Ground-state bootstrap of a Kerr oscillator with three-photon driving

A bosonic mode a has, with no cut-off on the number of quanta,
  H = a†²a² − 6a†a − (a†³ + a³).
Bound its lowest eigenvalue E₀ on both sides.

Bounds, including derived ones, are rounded outwards (lower ones down, upper ones up). Widths, growth factors and percentages come from the printed numbers, and keep two significant digits.

H conserves a†a modulo 3. Means are taken in a ground state, averaged over all phase rotations that fix H and complex conjugation, so they are real. The equation of motion is
  [a, H] = 2a†a² − 3a†² − 6a
For y(m, n) = ⟨a†ᵐaⁿ⟩, stationarity is the recursion
  2(m − n) y(m + 1, n + 1) + 3n y(m + 2, n − 1) − 3m y(m − 1, n + 2) + (m − n)(m + n − 7) y(m, n) + 3n(n − 1) y(m + 1, n − 2) − 3m(m − 1) y(m − 2, n + 1) + n(n − 2)(n − 1) y(m, n − 3) − m(m − 2)(m − 1) y(m − 3, n) = 0
Some of its first cases, as ⟨[O, H]⟩ = 0, are
  O = a³: 6⟨a†a⁴⟩ − 9⟨a†²a²⟩ − 12⟨a³⟩ − 18⟨a†a⟩ − 6 = 0
  O = a†a⁴: 6⟨a†²a⁵⟩ + 3⟨a⁶⟩ − 12⟨a†³a³⟩ − 6⟨a†a⁴⟩ − 36⟨a†²a²⟩ − 24⟨a†a⟩ = 0
No operator lowers the ground energy, so ⟨O†[H, O]⟩ ≥ 0:
  O = a: −2⟨a†²a²⟩ + 3⟨a³⟩ + 6⟨a†a⟩ ≥ 0
  O = a†: 2⟨a†²a²⟩ − 3⟨a³⟩ − 2⟨a†a⟩ − 6 ≥ 0
  O = a†a: 9⟨a³⟩ ≥ 0
  O = a²: −4⟨a†³a³⟩ + 6⟨a†a⁴⟩ + 10⟨a†²a²⟩ + 6⟨a³⟩ ≥ 0
  O = a†²: 4⟨a†³a³⟩ − 6⟨a†a⁴⟩ + 14⟨a†²a²⟩ − 18⟨a³⟩ − 16⟨a†a⟩ − 20 ≥ 0

For a short certificate, H equals −38 + Σ v†Gv, where the positive pivots of G's Gaussian elimination show that it is a sum of squares:
  v = (a†a, 1), G = [0.588, −4.519; −4.519, 35.55], pivots ≈ 0.59, 0.82
    v†Gv = 0.588a†²a² − 8.45a†a + 35.55
  v = (a², a†), G = [0.412, −1; −1, 2.45], pivots ≈ 0.41, 0.023
    v†Gv = 0.412a†²a² − (a†³ + a³) + 2.45a†a + 2.45
So E₀ ≥ −38. With squares only, the optimum has ⟨(a†a − 7)(a†a − 8)⟩ = −0.22, which no whole number of quanta allows. Imposing (a†a − 5)(a†a − 6) ≥ 0, (a†a − 6)(a†a − 7) ≥ 0 and (a†a − 7)(a†a − 8) ≥ 0, chosen near the mean number of quanta that diagonalization gives, closes 1.2% of its distance from the best upper bound found below.

By themselves, squares O†O with O above degree 2 add nothing, since their leading terms can't cancel. They count in the rows that impose both ⟨O†O⟩ ≥ 0 and ⟨O†[H, O]⟩ ≥ 0, which do not use the products. The table has the least and greatest ⟨H⟩ that the constraints allow, for all O up to a degree, from exactly checked semidefinite duals. The width between them is relative to 0.128, the best upper bound's gain over the best coherent state, whose energy is about −30.042.

constraints | free moments | lower | upper | width | seconds
squares only | 3 | −36.983 | none | — | 0.02
squares and such products | 3 | −36.900 | none | — | 0.03
both, degree 2 | 4 | −36.983 | −7.031 | 230 | 0.05
both, degree 3 | 6 | −31.519 | −13.569 | 140 | 0.06
both, degree 4 | 8 | −30.334 | −25.297 | 39 | 0.07
both, degree 5 | 9 | −30.1758 | −30.148 | 0.22 | 0.1
both, degree 6 | 11 | −30.169932 | −30.155 | 0.12 | 0.2
both, degree 7 | 13 | −30.169912281 | −30.155 | 0.12 | 0.2
both, degree 8 | 14 | −30.169912240 | −30.1675 | 0.019 | 0.4
both, degree 9 | 16 | −30.169912240 | −30.169912239 | 7.8×10⁻⁹ | 0.7

A trial state with 70 oscillator states gives E₀ ≤ −30.169912239. With constraints left out at degree 8, each bound's distance from the opposite end of the best interval, [−30.169912240, −30.169912239], grows by the factor in brackets:

restriction | lower | upper
O above degree 2 only annihilates | −32.620 (×2.5×10⁹) | −8.820 (×8900)
O above degree 2 has at most one creation operator | −30.239 (×6.9×10⁷) | −29.787 (×160)
⟨O†[H, O]⟩ ≥ 0 only to degree 7, stationarity kept | −30.169912240 (×1.0) | −30.1640 (×2.5)
⟨O†O⟩ only to degree 7 | −30.169912240 (×1.0) | −30.156 (×5.8)

With ⟨H⟩ at most the trial state's energy, the constraints bound other means, beside uncertified values.

mean of | certified at degree 8 | an optimum with squares only
a†a | [6.92445, 6.92446] | 7.66
a†²a² | [48.30004, 48.30005] | 51.09

The best coherent state, rounded to a = 2.6, gives E₀ ≤ −30.014. The ratio ⟨a†²a²⟩/⟨a†a⟩² is in [1.0073, 1.0074], so the quanta are bunched.